The ground-state spin of spins 1 on a rectified triangular prism

All 9 sites have spin s = 1. H = Σ J Sᵢ·Sⱼ over 18 bonds:
J = 1 on the path 1–2–…–9, 1–3, 1–5, 1–6, 2–6, 2–7, 3–8, 4–8, 4–9, 5–9, 7–9
Without diagonalizing, which total spin from 0 to 9 has the least energy E(S)? M is the total Sᶻ.

Bounds are rounded outwards (lower ones down, upper ones up). Differences and the percentage come from the printed bounds.

Lieb–Mattis fails on the loop 1–2–3–1, with its 3 antiferromagnetic bonds. A best collinear state turns 3, 5, 7 down and frustrates 1–2, 1–6, 2–6, 4–8, 4–9, 8–9, for an energy −18 + 2×6 = −6 and |M| = 3. Others tie with it at |M| = 1.

S(A) sums the spins on the sites A, and a ⊗ b → c gives the sizes of two spins and of their sum. In a coupled state Sᵢ acts as gᵢS(A) (projection theorem), with g = 1 at first. Joining A to B adds the energy K times the product S(A)·S(B), where K = Σ J gᵢgⱼ over the bonds between them:
  Align S(5,7) to 2: g = 1/2.
  Align S(6,9) to 2: g = 1/2.
  S₄ with S₈, 1 ⊗ 1 → 1: product (2 − 2 − 2)/2 = −1, K = 1, energy −1; g scales by 1/2 and 1/2.
  S₁ with S₂, 1 ⊗ 1 → 1: product (2 − 2 − 2)/2 = −1, K = 1, energy −1; g scales by 1/2 and 1/2.
  S(1,2) with S(4,8), 1 ⊗ 1 → 2: product (6 − 2 − 2)/2 = 1, K = 0, energy 0; g scales by 1/2 and 1/2.
  S(1,2,4,8) with S₃, 2 ⊗ 1 → 1: product (2 − 6 − 2)/2 = −3, K = 4×1×(1/4) = 1, energy −3; g scales by (6 − 3)/2 = 3/2 and −1/2.
  S(5,7) with S(6,9), 2 ⊗ 2 → 1: product (2 − 6 − 6)/2 = −5, K = 4×1×(1/2)×(1/2) = 1, energy −5; g scales by 1/2 and 1/2.
  S(1,2,3,4,8) with S(5,6,7,9), 1 ⊗ 1 → 0: product (0 − 2 − 2)/2 = −2, K = 8×1×(1/4)×(3/8) = 0.75, energy −1.5.
So min E ≤ −2×1 − 3 − 5 − 1.5 = −11.5, with S = 0. A matrix-product state certifies E(0) ≤ −13.07. Any sector with a lower bound above that is out.

Split H − 2M into solvable pieces, whose minima add up to a lower bound. M′ is a piece's own M:
  0.5 S(1,2,3)² − M′ is least at spin 0: 0.5×0 − 1×0 = 0; likewise S(1,5,6)², S(2,6,7)², S(3,4,8)², S(4,5,9)² and S(7,8,9)²
The pieces' fields total 2×1 = 2 on every site. Subtract the squares' s(s+1) terms, 18. The sum is −18, so at M = S, E(S) ≥ −18 + 2S. That reaches −13.07 at S ≈ 2.47, and excludes S ≥ 3.

A moment bound minimizes ⟨H⟩ requiring only ⟨O†O⟩ ≥ 0 for spin polynomials O of a given degree (at degree 3, scalars and vectors on connected sites), and that S² acts as S(S+1) in the moments used. Optimality adds two facts about a sector's lowest state: ⟨[H, Sᵢ·Sⱼ×Sₖ]⟩ = 0, and ⟨[O, [H, O]]⟩ ≥ 0 for O = Σ c Sᵢ·Sⱼ. Certified bounds on E(S) (costs are for S = 0), with a dash where one wasn't run:
S | multiplets | degree 1 (6 moments, <0.1 s) ≥ | degree 2 (80, <0.1 s) ≥ | + optimality (80, 0.1 s) ≥ | + degree 3 (526, 0.6 s) ≥ | trial ≤
0 | 232 | −18.001 | −13.700 | −13.652 | −13.209 | −13.070
1 | 603 | −17.334 | −13.091 | −13.048 | −12.670 | −12.423
2 | 750 | −16.001 | −11.805 | – | – | –
The spins not listed are already excluded.

Degree 1 removes none; degree 2 removes S = 2; optimality removes S = 1. E(0) is enclosed to 0.139 (1.1% of 13.07). So the ground state has S = 0, and not the collinear 1 or 3. The lowest level of another spin lies between −12.67 + 13.07 = 0.4 and −12.423 + 13.209 = 0.786 higher.

Uncertified, symmetrized ⟨Sᵢ·Sⱼ⟩ at S = 0 in the last relaxation (trial state in brackets), for one bond of each symmetry class: −0.63 (−0.65) on 1–2, −0.79 (−0.76) on 1–3.